Energy bounds for the spin-1 transverse-field Ising chain with bonds from the substitution A → AAB, B → AAA

An infinite chain has spins Sₙ of length 1 (ħ = 1). A bond of type A adds −0.5 SˣₙSˣₙ₊₁ to H, and one of type B adds −SˣₙSˣₙ₊₁. Each site adds −1.5 Sᶻₙ. The letters are those of the infinite word that A → AAB, B → AAA generates. Bound the ground-state energy per site, e.

Bounds are rounded outwards (lower ones down, upper ones up). Gaps come from the printed bounds.

The word begins AABAABAAAAABAABAAAAABAAB. The letter counts transform by [[2, 3], [1, 0]], with leading eigenvalue 3, so A and B have frequencies 3/4 and 1/4. Counting longer words in the substituted ones gives theirs likewise. Share each term equally among the windows of three spins that hold it. H is the sum of the windows' operators, so e is at least the mean of their lowest levels.

bonds | frequency | operator | lowest level
AA | 1/2 | −0.25 Sˣ₁Sˣ₂ − 0.25 Sˣ₂Sˣ₃ − 0.5 Sᶻ₁ − 0.5 Sᶻ₂ − 0.5 Sᶻ₃ | −1.53351
AB | 1/4 | −0.25 Sˣ₁Sˣ₂ − 0.5 Sˣ₂Sˣ₃ − 0.5 Sᶻ₁ − 0.5 Sᶻ₂ − 0.5 Sᶻ₃ | −1.59033
BA | 1/4 | −0.5 Sˣ₁Sˣ₂ − 0.25 Sˣ₂Sˣ₃ − 0.5 Sᶻ₁ − 0.5 Sᶻ₂ − 0.5 Sᶻ₃ | −1.59033

So e ≥ −1.5620.

On four spins equal shares give −1.5550. Shares may depend on the word, if they still add up along the chain. These optimized and rounded ones do better:

bonds | frequency | operator | lowest level
AAA | 1/4 | −0.1 Sˣ₁Sˣ₂ − 0.3 Sˣ₂Sˣ₃ − 0.1 Sˣ₃Sˣ₄ − 0.05 Sᶻ₁ − 0.7 Sᶻ₂ − 0.7 Sᶻ₃ − 0.05 Sᶻ₄ | −1.5242
AAB | 1/4 | −0.1 Sˣ₁Sˣ₂ − 0.2 Sˣ₂Sˣ₃ − 0.15 Sˣ₃Sˣ₄ − 0.05 Sᶻ₁ − 0.65 Sᶻ₂ − 0.35 Sᶻ₃ − 0.1 Sᶻ₄ | −1.1792
ABA | 1/4 | −0.2 Sˣ₁Sˣ₂ − 0.7 Sˣ₂Sˣ₃ − 0.2 Sˣ₃Sˣ₄ − 0.1 Sᶻ₁ − Sᶻ₂ − Sᶻ₃ − 0.1 Sᶻ₄ | −2.2912
BAA | 1/4 | −0.15 Sˣ₁Sˣ₂ − 0.2 Sˣ₂Sˣ₃ − 0.1 Sˣ₃Sˣ₄ − 0.1 Sᶻ₁ − 0.35 Sᶻ₂ − 0.65 Sᶻ₃ − 0.05 Sᶻ₄ | −1.1792

So e ≥ −1.5435.

From above, cut the chain into blocks in symmetrized ground states, so that cut bonds average to zero. For example, open blocks have ground energies −3.021 for A, −3.087 for B, −6.065 for AAA, −6.134 for AAB and −6.136 for ABA. Optimized cuts give e ≤ −1.525 for blocks of up to 2 spins, −1.5327 for 4, −1.5356 for 6, −1.5366 for 8 and −1.5373 for 10. With up to six, the main blocks are ABAAB (25% of the spins), BAABA (25%) and AAABA (13%). After 6 substitutions A and B become blocks of 729 and 729 spins that tile the chain with the frequencies of A and B. On them, matrix-product states of bond dimension 16 have energies of at most −1122.59 and −1122.59, so the mean energy over the mean length gives e ≤ −1.5399.

In the optimized lower bounds below, each window may pass to the next any operator on their common spins, which can beat the shares printed above. A gap is the distance to −1.5399, as a fraction of |e| ≈ 1.5399.

spins | words | equal shares | gap | optimized | gap | time
3 | 3 | −1.5620 | 1.4% | −1.5475 | 0.49% | 0.07 s
4 | 4 | −1.5550 | 0.98% | −1.5418 | 0.12% | 0.3 s

Hence −1.5418 ≤ e ≤ −1.5399. The lower bound comes from the optimized windows of four spins in this table, by a separate certificate that is not printed.